Building the Kantorovich potential of five electrons on 9 sites of a triangular lattice

A finite lattice model has five electrons, at most two per site. Along two unit vectors at 60°, the sites are A (3,0), B (1,1), C (2,1), D (3,1), E (1,2), F (2,2), G (0,3), H (1,3), J (2,3):

     A
  B C D
   E F
  G H J

The gate-screened pair energy 200(1/r − 1/√(r² + 16)) is rounded to w = 151, 70, 55, 34, 27 at squared distances r² = 1, 3, 4, 7, 9. A pair on one site has w = 230. The mean occupations are ρ = A 0.3, B 0.3, C 0.55, D 0.5, E 0.5, F 1.55, G 0.3, H 0.5, J 0.5. A plan is a mixture of configurations (lists of occupied sites) with these means, and V is the least mean repulsion of any plan. No quantum state with these occupations has less.

The pair energies are
    A   B   C   D   E   F   G   H   J
A 230  70 151 151  55  70  27  34  34
B     230 151  55 151  70  70  55  34
C         230 151 151 151  55  70  55
D             230  70 151  34  55  70
E                 230 151 151 151  70
F                     230  70 151 151
G                         230 151  55
H                             230 151
J                                 230

Given any potential u on the sites, call a configuration's repulsion minus its sum of u its net energy. If c is the lowest of the 882 net energies, averaging gives V ≥ c + Σ u_i ρ_i. Start from the Hartree potential Σ_j w_ij ρ_j, rounded: u = A 427, B 450, C 681, D 602, E 685, F 805, G 432, H 638, J 562. The lowest is CDEHJ, with c = 994 − 681 − 602 − 685 − 638 − 562 = −2174, so V ≥ −2174 + 3258.5 = 1084.5.

If every lowest configuration has at most k electrons in a set S, but ρ(S) > k, raising u on S by δ gains δ(ρ(S) − k), until a fuller configuration ties. Each step scans many sets for an S with a large gain. It lists the configurations that are lowest, then one that ties with them soonest and its present net energy.
1. S = ABCEFG has ρ = 3.5 but gets 2 from CDEHJ. ABFFH has 4 there, at 971 − 427 − 450 − 805 − 805 − 638 = −2154, so δ = 20/2 = 10. Now u = (437, 460, 691, 602, 695, 815, 442, 638, 562), c = −2194, V ≥ 1099.5.
2. S = ADG has ρ = 1.1 but gets 1 from ABFFH, CDEFJ, CDEHJ. CDFGJ has 2 there, at 943 − 691 − 602 − 815 − 442 − 562 = −2169, so δ = 25. Now u = (462, 460, 691, 627, 695, 815, 467, 638, 562), c = −2219, V ≥ 1102.
3. S = CEFGH has ρ = 3.4 but gets 3 from ABFFH, CDEFJ, CDEHJ, CDFGJ. CDEFH has 4 there, at 1252 − 691 − 627 − 695 − 815 − 638 = −2214, so δ = 5. Now u = (462, 460, 696, 627, 700, 820, 472, 643, 562), c = −2234, V ≥ 1104.
4. S = EFGHJ has ρ = 3.35 but gets 3 from ABFFH, CDEFH, CDEFJ, CDEHJ, CDFGJ. AEFFH has 4 there, at 1214 − 462 − 700 − 820 − 820 − 643 = −2231, so δ = 3. Now u = (462, 460, 696, 627, 703, 823, 475, 646, 565), c = −2243, V ≥ 1105.05.
5. S = BDEFGHJ has ρ = 4.15 but gets 4 from ABFFH, AEFFH, AEFFJ, CDEFH, CDEFJ, CDEHJ, CDFGJ, CFFGJ. BDFFH has 5 there, at 1139 − 460 − 627 − 823 − 823 − 646 = −2240, so δ = 3. Now u = (462, 463, 696, 630, 706, 826, 478, 649, 568), c = −2255, V ≥ 1105.5.
6. S = BEG has ρ = 1.1 but gets 1 from ABFFH, AEFFH, AEFFJ, BDFFH, CDEFH, CDEFJ, CDEHJ, CDFGJ, CFFGJ. AEFFG has 2 there, at 1045 − 462 − 706 − 826 − 826 − 478 = −2253, so δ = 2. Now u = (462, 465, 696, 630, 708, 826, 480, 649, 568), c = −2257, V ≥ 1105.7.

The lowest configurations can now be mixed into ρ, and such a plan attains the bound:
probability | configuration | repulsion | sum of u
0.2 | CDEFJ | 151 + 151 + 151 + 55 + 70 + 151 + 70 + 151 + 70 + 151 = 1171 | 3428
0.2 | CFFGJ | 151 + 151 + 55 + 55 + 230 + 70 + 151 + 70 + 151 + 55 = 1139 | 3396
0.15 | ABFFH | 70 + 70 + 70 + 34 + 70 + 70 + 55 + 230 + 151 + 151 = 971 | 3228
0.15 | BDFFH | 55 + 70 + 70 + 55 + 151 + 151 + 55 + 230 + 151 + 151 = 1139 | 3396
0.1 | AEFFG | 55 + 70 + 70 + 27 + 151 + 151 + 151 + 230 + 70 + 70 = 1045 | 3302
0.1 | CDEHJ | 151 + 151 + 70 + 55 + 70 + 55 + 70 + 151 + 70 + 151 = 994 | 3251
0.05 | AEFFH | 55 + 70 + 70 + 34 + 151 + 151 + 151 + 230 + 151 + 151 = 1214 | 3471
0.05 | CDEFH | 151 + 151 + 151 + 70 + 70 + 151 + 55 + 151 + 151 + 151 = 1252 | 3509
Hence V = 0.2·1171 + 0.2·1139 + 0.15·971 + 0.15·1139 + 0.1·1045 + 0.1·994 + 0.05·1214 + 0.05·1252 = 1105.7, which is 523.01 below the mean field, ½Σ_ij w_ij ρ_i ρ_j ≈ 1628.71. Relative to that 523.01, the gap was 4.1% initially, 1.2% after step 1, 0.33% after step 3 and 0.038% after step 5.